Moment hierarchy for the spin-5/2 Heisenberg model on a bond-depleted face-centred cubic lattice, J = (0.6, 1, 0.6)

Spins 5/2 sit on an infinite face-centred cubic lattice with 1/3 of its bonds removed. Its 3D cell has four sites (A1, A2, B1, B2), and B1(1,0,0) is B1 shifted by (1,0,0) cells. Each cell's 16 bonds form three symmetry classes:
class 1, J₁ = 0.6: A1–B1, A1–B1(1,0,0), A1–B1(0,0,−1), A1–B1(0,1,−1), A2–B2, A2–B2(−1,0,0), A2–B2(0,0,1), A2–B2(0,−1,1) (making separate nets)
class 2, J₂ = 1: A1–A2, A1–A2(0,1,0), A1–A2(0,1,−1), A1–A2(−1,1,−1) (making a connected net)
class 3, J₃ = 0.6: A1–B2, A1–B2(−1,1,0), A2–B1, A2–B1(1,−1,0) (making chains)
H = Σ J Sᵢ·Sⱼ counts each bond once, with ħ = 1. Bound the ground-state energy per site, e.

Bounds and proved ranges are rounded outwards (lower ends down, upper ends up), and a tiny safety margin can shift even round values. Gaps and percentages come from the printed numbers.

Let c₁, c₂, c₃ be the means of ⟨S·S⟩ over each class. Then e = 1.2 c₁ + c₂ + 0.6 c₃. Adding angular momenta shows 4c₁ ≥ −55/2 on a four-arm star (A1, B1, B1(1,0,0), B1(0,0,−1), B1(0,1,−1)), 4c₁ + 4c₂ ≥ −105/2 on an eight-arm star and c₁ + c₂ + c₃ ≥ −51/4 on a triangle (A1, A2, B2). Multiplying by 0.05, 0.1 and 0.6 and summing gives e ≥ −14.2750.

Any state bounds e from above. These repeat a unit along the given cell vectors, perhaps with commuting or disjoint gates on top, so that interval arithmetic can evaluate them on the infinite lattice.
optimized unit | repeated by | e ≤
four unentangled spins | (1,0,0) (0,1,0) (0,0,1) | −10.0625 + 10⁻⁶
four spins with 16 commuting gates exp(−iθSᶻSᶻ), one a bond, in local axes | (1,0,0) (0,1,0) (0,0,1) | −10.5178
two 6-site clusters | (1,0,1) (1,−1,0) (0,2,−1) | −10.2302
two 6-site clusters joined by three 2-site gates | (1,0,1) (1,−1,0) (0,2,−1) | −10.2912

The matrix ⟨P†Q⟩ over any list of operators is positive semidefinite in every state. A ground state averaged over symmetries keeps its energy, so entries can be equated under translations and 8 point operations, and many vanish or coincide by spin symmetries and time reversal. Optimizing over the remaining entries, or moments, is a semidefinite program, whose dual certificate is verified in interval arithmetic. Lists are centred on A1 and B1, with 1 included, and reach is the sum of an operator's sites' distances from the centre, in bonds. For example, with A1, B1, A2 as sites 0 to 2, the matrix's real part, summed over components, includes
P \ Q | S₀ | S₁ | S₂ | iS₀×S₁ | iS₀×S₂
S₀ | 35/4 | c₁ | c₂ | −c₁ | −c₂
S₁ | c₁ | 35/4 | c₃ | c₁ | 0
S₂ | c₂ | c₃ | 35/4 | 0 | c₂
iS₀×S₁ | −c₁ | c₁ | 0 | 1225/16 − c₁ − ⟨(S₀·S₁)²⟩ | (35/4)c₃ − Re⟨(S₀·S₁)(S₀·S₂)⟩
iS₀×S₂ | −c₂ | 0 | c₂ | (35/4)c₃ − Re⟨(S₀·S₁)(S₀·S₂)⟩ | 1225/16 − c₂ − ⟨(S₀·S₂)²⟩

rung | operators added (how many at each centre) | moments | e ≥ | relative gap to −10.5178 | uncertified c₁, c₂, c₃ | seconds
1 | Sᵢ to reach 1 (11+7) | 18 | −14.0876 | 34% | −8.09, −7.78, 5.68 | <0.1
2 | Sᵢ·Sⱼ on bonds to reach 2 (18+10) | 71 | −14.0876 | 34% | −8.09, −7.79, 5.69 | <0.1
3 | Sᵢ×Sⱼ on bonds to reach 2 (18+10) | 125 | −11.1958 | 6.4% | −5.79, −5.17, 1.53 | <0.1
4 | rank-2 SᵢSⱼ on bonds to reach 2 (18+10) | 125 | −11.1958 | 6.4% | −5.79, −5.17, 1.53 | <0.1
5 | three-spin products to reach 2 (180+60) | 1176 | −10.8397 | 3.1% | −5.91, −5.45, 2.82 | 1
6 | Sᵢ to reach 2 (41+41); Sᵢ×Sⱼ on bonds to reach 3 (68+56); products of spins two steps apart to reach 2 (201+135) | 4216 | −10.7287 | 2.0% | −5.93, −5.63, 3.36 | 32
Rank 2 is the symmetric traceless part of the tensor product, and pairs two steps apart get all three products. Three-spin products live on connected triples, as Sᵢ(Sⱼ·Sₖ) and Sᵢ·(Sⱼ×Sₖ). The levels of a three-arm star require c₁ + 2c₂ ≥ −21.25, but rungs 1 and 2 have −23.65 and −23.67. Rung 3 has −16.13.

Starting from rung 5's −10.8397, each group of operators is either dropped or extended by one shell, and the extensions' gains were used to choose rung 6:
operators | e ≥ if dropped | next reach (how many) | moments | e ≥ if extended
Sᵢ | −11.0237 | 2 (41+41) | 2290 | −10.8360
Sᵢ·Sⱼ on bonds | −10.9714 | 3 (68+56) | 1610 | −10.8366
Sᵢ×Sⱼ on bonds | −12.5737 | 3 (68+56) | 1845 | −10.8272
rank-2 SᵢSⱼ on bonds | −10.8397 | 3 (68+56) | 2080 | −10.8397
products of spins two steps apart | absent | 2 (201+135) | 2565 | −10.8084
three-spin products | −11.1958 | not run | – | –
Dropping Sᵢ×Sⱼ on bonds costs most, 1.734 or 539% of that rung's gap. Of the extensions that were run, that of products of spins two steps apart gains most, 0.0313 or 9.7% of that rung's gap.

Rung 6 raises the −14.2750 worked out above to −10.7287, with a separate certificate that isn't printed. So −10.7287 ≤ e ≤ −10.5178, which is 0.4553 to 0.6662 below the unentangled state's −10.0625. Minimizing and maximizing a mean under rung 5 and e ≤ −10.5178 bounds it too.
symmetry-averaged mean | rung 6, uncertified | best trial state | proved range
c₁ | −5.926 | −6.078 | −6.817 to −4.356
c₂ | −5.631 | −5.836 | −6.756 to −3.246
c₃ | 3.357 | 4.353 | ≥ −1.270
S·S on A1–B2(−1,0,0) (2 steps) | 4.776 | not run | ≥ −0.680
S·S on A1–A1(1,0,0) (2 steps) | 4.673 | not run | ≥ −1.140
S·S on A1–A2(−1,0,0) (3 steps) | −5.201 | not run | not run
S·S on A1–B1(0,−1,0) (3 steps) | −5.418 | not run | not run
S·S on A1–A1(1,1,0) (4 steps) | 5.849 | not run | not run

At other values of J₃, rung 5 and a state with commuting gates, its repeating unit and angles chosen afresh for each row, give these bounds, beside the rung's uncertified means:
J₃ | e ≥ | e ≤ | relative gap | c₁ | c₂ | c₃ | S·S on A1–B2(−1,0,0)
0 | −14.4419 | −14.1557 | 2.0% | −6.60 | −6.52 | 6.25 | 6.25
0.2 | −13.1924 | −12.9274 | 2.0% | −6.61 | −6.51 | 6.25 | 6.25
0.4 | −11.9430 | −11.7020 | 2.1% | −6.61 | −6.50 | 6.25 | 6.25
0.8 | −10.7726 | −10.2161 | 5.4% | −4.94 | −3.71 | −1.41 | 2.62
1 | −11.2790 | −10.6043 | 6.4% | −4.38 | −2.52 | −3.50 | 1.47
1.4 | −13.1828 | −12.2783 | 7.4% | −3.61 | −0.98 | −5.63 | −0.13